Hydrogen in a spherical cavity with a Robin wall: local-energy bounds

In atomic units, H = −½∇² − 1/r acts in the 3D continuum region r < 4, with ∂ψ/∂r = −0.25ψ at r = 4. Bound E, the lowest level with ℓ = 2, from both sides. Levels are counted within that sector.

Bounds are rounded outwards (lower ones down, upper ones up). Gaps come from the printed numbers.

Put r = 4x and write the radial function as r² f(x). On 0 < x < 1,
  Hf = [−x f″ − 6f′ − 8f]/(32x).
The boundary condition is f′(1) = −3f(1). If f > 0 inside, E lies between the extremes of the local energy e = Hf/f (Barta). For e to stay finite, f needs f′(0) = −(4/3)f(0) (the cusp).

For f = a₀ + a₁x + a₂x² that means 4a₀ + 3a₁ = 0 and 3a₀ + 4a₁ + 5a₂ = 0, so f = 15 − 20x + 7x². Then e = (31 − 28x)/(240 − 320x + 112x²), which is least at x = 1 and greatest near x = 0.65, so 0.09375 ≤ E ≤ 0.1614.

Degree 4 allows:
  f = 36 − 48x + 16x² + 3x³ − 2x⁴,
  f′ = −48 + 32x + 9x² − 8x³,
  f″ = 32 + 18x − 24x²,
  32x·Hf = 160x − 200x² + 48x³ + 16x⁴,
  e = (20 − 25x + 6x² + 2x³)/(144 − 192x + 64x² + 12x³ − 8x⁴).
Expand both polynomials in x^j(1 − x)^(4 − j):
j | numerator | denominator | ratio
0 | 20 | 144 | 0.1389
1 | 55 | 384 | 0.1432
2 | 51 | 352 | 0.1449
3 | 19 | 140 | 0.1357
4 | 3 | 20 | 0.1500
The denominators are positive, so f has no other zero and e is a weighted mean of the ratios. Rows 3 and 4 prove 0.1357 ≤ E ≤ 0.1500. Subdivision sharpens that to 0.1388 ≤ E ≤ 0.1500, with e least at x = 0.

Degree 7 does better:
  f = 3024 − 4032x + 1312x² + 334x³ − 241x⁴ + 7x⁵ + 17x⁶ − 3x⁷,
  f′ = −4032 + 2624x + 1002x² − 964x³ + 35x⁴ + 102x⁵ − 21x⁶,
  f″ = 2624 + 2004x − 2892x² + 140x³ + 510x⁴ − 126x⁵,
  32x·Hf = 13888x − 18512x² + 6004x³ + 1578x⁴ − 1178x⁵ + 116x⁶ + 24x⁷,
  e = (6944 − 9256x + 3002x² + 789x³ − 589x⁴ + 58x⁵ + 12x⁶)/(48384 − 64512x + 20992x² + 5344x³ − 3856x⁴ + 112x⁵ + 272x⁶ − 48x⁷).
Expand both polynomials in x^j(1 − x)^(7 − j):
j | numerator | denominator | ratio
0 | 6944 | 48384 | 0.1435185
1 | 39352 | 274176 | 0.1435282
2 | 93290 | 649984 | 0.1435266
3 | 119999 | 836064 | 0.1435285
4 | 90507 | 630640 | 0.1435161
5 | 40029 | 278912 | 0.1435184
6 | 9599 | 66880 | 0.1435257
7 | 960 | 6688 | 0.1435407
Rows 4 and 7 prove 0.1435161 ≤ E ≤ 0.1435407.

The next level in the sector is Δ ≈ 1.12 higher. Polynomials fitted to flatten e about a numerical solution's energy, checked exactly, give:
degree | lower | upper | gap/Δ | seconds
4 | 0.1419 | 0.1453 | 0.0030 | 0.006
6 | 0.143515 | 0.143540 | 2.2e-5 | 0.009
8 | 0.143527039 | 0.143527128 | 7.9e-8 | 0.01

At E ≈ 0.14353 the eigenfunction's series begins 1 − 1.33x + 0.434x² + 0.111x³ − 0.0799x⁴ + 0.00263x⁵, and f/3024 begins 1 − 1.33x + 0.434x² + 0.110x³ − 0.0797x⁴ + 0.00231x⁵. The printed f of degree 7 has ⟨r⟩ ≈ 3.175, against 3.175 for the eigenfunction (both uncertified). Its bounds are 2.2e-5 Δ apart, while its mean energy agrees with E to 1e-8 Δ.

Local-energy bounds on the same level with ∂ψ/∂r = −σψ at r = 4:
σ | lower | upper
0 | 0.0353 | 0.0354
0.2 | 0.1242 | 0.1243
2 | 0.4436 | 0.4437
∞ (ψ = 0) | 0.6213 | 0.6214